Testing a local energy checked on a grid for a soft Coulomb potential in three dimensions

(a) A particle in three dimensions has H = −∇² + V with V = −1/√(1 + r²) − 10/(1 + r²) (ħ²/2m = 1). E₀ is its lowest energy with angular momentum ℓ = 1. Writing ψ = rYf(r), with Y a spherical harmonic, makes f a radial function in 5 dimensions, with ∇²f = f″ + 4f′/r and weight r⁴. Put y = 1/√(1 + r²) ∈ (0, 1], so that y′ = −ry³, r² = 1/y² − 1 and V = −y − 10y². Let C be the least value of Hξ/ξ at y = 1/2, 3/4 and 1, where ξ > 0 stands for f and has −ξ′/ξ = 2ry. Prove or refute the claim E₀ ≥ C.
(b) As in (a), with V = −4/√(1 + r²) − 10/(1 + r²) (which becomes −4y − 10y²) and −ξ′/ξ = r(2y + y²/4).
(c) As in (a), with V = −6/√(1 + r²) − 10/(1 + r²) (which becomes −6y − 10y²) and −ξ′/ξ = r(y + 2y²).

Bounds are rounded outwards (lower ones down, upper ones up), and in the proof C is rounded towards E₀. Gaps and percentages come from the rounded numbers as printed.

(a) The local energy is −y − 10y² + (8y + 2y³) − (4 − 4y²) = −4 + 7y − 6y² + 2y³, with the values
  y = 1/2: −4 + 7/2 − 3/2 + 1/4 = −7/4
  y = 3/4: −4 + 21/4 − 27/8 + 27/32 = −41/32
  y = 1: −4 + 7 − 6 + 2 = −1
so C = −7/4 = −1.75. But as y → 0 it tends to −4, which is lower, so Barta's inequality with ξ does not give C.

For real W(r), integrating ‖f′ + Wf‖² by parts gives H = A†A + U, with A = d/dr + W and U = V + div W − W², where div W = W′ + 4W/r. As A†A ≥ 0, E₀ ≥ inf U, and a number lies under U if the difference can be written with no negative term. With W = r(ay + by² + ky³), U = −a² + (−2ab + 4a − 1)y + (a² − 2ak − b² + 3b − 10)y² + (2ab − 2bk + a + 2k)y³ + (2ak + b² − k² + 2b)y⁴ + (2bk + 3k)y⁵ + k²y⁶, and inf U is largest near a = 1.30, b = 1.17 and k = −0.598. For W = r(5y/4 + 11y²/8 − 3y³/4),
  div W = 5y + 33y²/8 − y³/4 + 11y⁴/4 − 9y⁵/4 and W² = 25/16 + 55y/16 − 99y²/64 − 11y³/2 + 35y⁴/64 + 33y⁵/16 − 9y⁶/16
  U = −25/16 + 9y/16 − 277y²/64 + 21y³/4 + 141y⁴/64 − 69y⁵/16 + 9y⁶/16
  U + 109/64 = (y − 1/2)²[(1 − y)[y²(51/16 − 9y/16) + 39y/8 + 3/8] + 3/16] + y²/32 ≥ 0
so E₀ ≥ −109/64 > −1.704. That exceeds C, so the claim is true here.

Upper bound. The mean energy of any trial state is at least E₀. Take f = φ = y⁴, so that f′/φ = −4ry². Averaging over the normalized φ², ⟨yⁿ⁺²⟩/⟨yⁿ⟩ = (n + 3)/(n + 8) and ⟨y⟩ = 64/(35π) (a ratio of beta functions), so ⟨y⟩ = 64/(35π), ⟨y²⟩ = 3/8 and ⟨y⁴⟩ = 3/16. Then
  kinetic = ⟨16y² − 16y⁴⟩ = 6 − 3 = 3
  potential = ⟨−y − 10y²⟩ = −64/(35π) − 15/4
and E₀ ≤ 3 − 15/4 − 64/(35π) = −3/4 − 64/(35π) < −1.332.

So −1.704 ≤ E₀ ≤ −1.332, a gap of 22% of the binding energy. Numerically (uncertified) E₀ ≈ −1.6565. On the same scale the lower bound misses it by 2.9%, and the upper by 20%. C = −1.75 lies below the numerical E₀ by 5.6% of that scale.

(b) The local energy is −4y − 10y² + (8y + 3y²/4 + 2y³ + y⁴/2) − (4 + y − 63y²/16 − y³ − y⁴/16) = −4 + 3y − 85y²/16 + 3y³ + 9y⁴/16, with the values
  y = 1/2: −4 + 3/2 − 85/64 + 3/8 + 9/256 = −875/256
  y = 3/4: −4 + 9/4 − 765/256 + 81/64 + 729/4096 = −13495/4096
  y = 1: −4 + 3 − 85/16 + 3 + 9/16 = −11/4
so C = −875/256 < −3.4179. But as y → 0 it tends to −4, which is lower, so Barta's inequality with ξ does not give C.

With W = r(ay + by² + ky³), U = −a² + (−2ab + 4a − 4)y + (a² − 2ak − b² + 3b − 10)y² + (2ab − 2bk + a + 2k)y³ + (2ak + b² − k² + 2b)y⁴ + (2bk + 3k)y⁵ + k²y⁶, and inf U is largest near a = 1.84, b = 0.652 and k = −0.365. For W = r(11y/6 + 7y²/12 − y³/4),
  div W = 22y/3 + 7y²/4 + 4y³/3 + 7y⁴/6 − 3y⁵/4 and W² = 121/36 + 77y/36 − 63y²/16 − 175y³/72 + 23y⁴/36 + 7y⁵/24 − y⁶/16
  U = −121/36 + 43y/36 − 69y²/16 + 271y³/72 + 19y⁴/36 − 25y⁵/24 + y⁶/16
  U + 4141/1215 = (y − 2/3)²[y(1 − y)[y(43/48 − y/16) + 241/144] + 71y/48 + 7/216] + (265/1296)(y − 2/5)² ≥ 0
so E₀ ≥ −4141/1215 > −3.4083. That exceeds C, so the claim is true here.

Upper bound. Take f = φ = y⁴, so that f′/φ = −4ry². Averaging over the normalized φ², ⟨yⁿ⁺²⟩/⟨yⁿ⟩ = (n + 3)/(n + 8) and ⟨y⟩ = 64/(35π) (a ratio of beta functions), so ⟨y⟩ = 64/(35π), ⟨y²⟩ = 3/8 and ⟨y⁴⟩ = 3/16. Then
  kinetic = ⟨16y² − 16y⁴⟩ = 6 − 3 = 3
  potential = ⟨−4y − 10y²⟩ = −256/(35π) − 15/4
and E₀ ≤ 3 − 15/4 − 256/(35π) = −3/4 − 256/(35π) < −3.0782.

So −3.4083 ≤ E₀ ≤ −3.0782, a gap of 9.8% of the binding energy. Numerically (uncertified) E₀ ≈ −3.36490. On the same scale the lower bound misses it by 1.3%, and the upper by 8.5%. C ≈ −3.41797 lies below the numerical E₀ by 1.6% of that scale.

(c) The local energy is −6y − 10y² + (4y + 6y² + y³ + 4y⁴) − (1 + 4y + 3y² − 4y³ − 4y⁴) = −1 − 6y − 7y² + 5y³ + 8y⁴, with the values
  y = 1/2: −1 − 3 − 7/4 + 5/8 + 1/2 = −37/8
  y = 3/4: −1 − 9/2 − 63/16 + 135/64 + 81/32 = −307/64
  y = 1: −1 − 6 − 7 + 5 + 8 = −1
so C = −307/64 < −4.79. But at y = 2/3 it is −1 − 4 − 28/9 + 40/27 + 128/81 = −409/81, which is lower, so Barta's inequality with ξ does not give C.

With W = r(ay + by²), U = −a² + (−2ab + 4a − 6)y + (a² − b² + 3b − 10)y² + (2ab + a)y³ + (b² + 2b)y⁴, and inf U is largest near a = 2.15 and b = 0.221. For W = r(17y/8 + y²/4),
  div W = 17y/2 + 3y²/4 + 17y³/8 + y⁴/2 and W² = 289/64 + 17y/16 − 285y²/64 − 17y³/16 − y⁴/16
  U = −289/64 + 23y/16 − 307y²/64 + 51y³/16 + 9y⁴/16
  U + 93/20 = (y − 2/3)²(13/64 + 63y/16 + 9y²/16) + (127/2880 − y/24) ≥ 0
so E₀ ≥ −93/20 = −4.65. That exceeds C, so the claim is true here.

Upper bound. Take f = φ = y⁴, so that f′/φ = −4ry². Averaging over the normalized φ², ⟨yⁿ⁺²⟩/⟨yⁿ⟩ = (n + 3)/(n + 8) and ⟨y⟩ = 64/(35π) (a ratio of beta functions), so ⟨y⟩ = 64/(35π), ⟨y²⟩ = 3/8 and ⟨y⁴⟩ = 3/16. Then
  kinetic = ⟨16y² − 16y⁴⟩ = 6 − 3 = 3
  potential = ⟨−6y − 10y²⟩ = −384/(35π) − 15/4
and E₀ ≤ 3 − 15/4 − 384/(35π) = −3/4 − 384/(35π) < −4.24.

So −4.65 ≤ E₀ ≤ −4.24, a gap of 9.0% of the binding energy. Numerically (uncertified) E₀ ≈ −4.576. On the same scale the lower bound misses it by 1.6%, and the upper by 7.3%. C ≈ −4.797 lies below the numerical E₀ by 4.8% of that scale.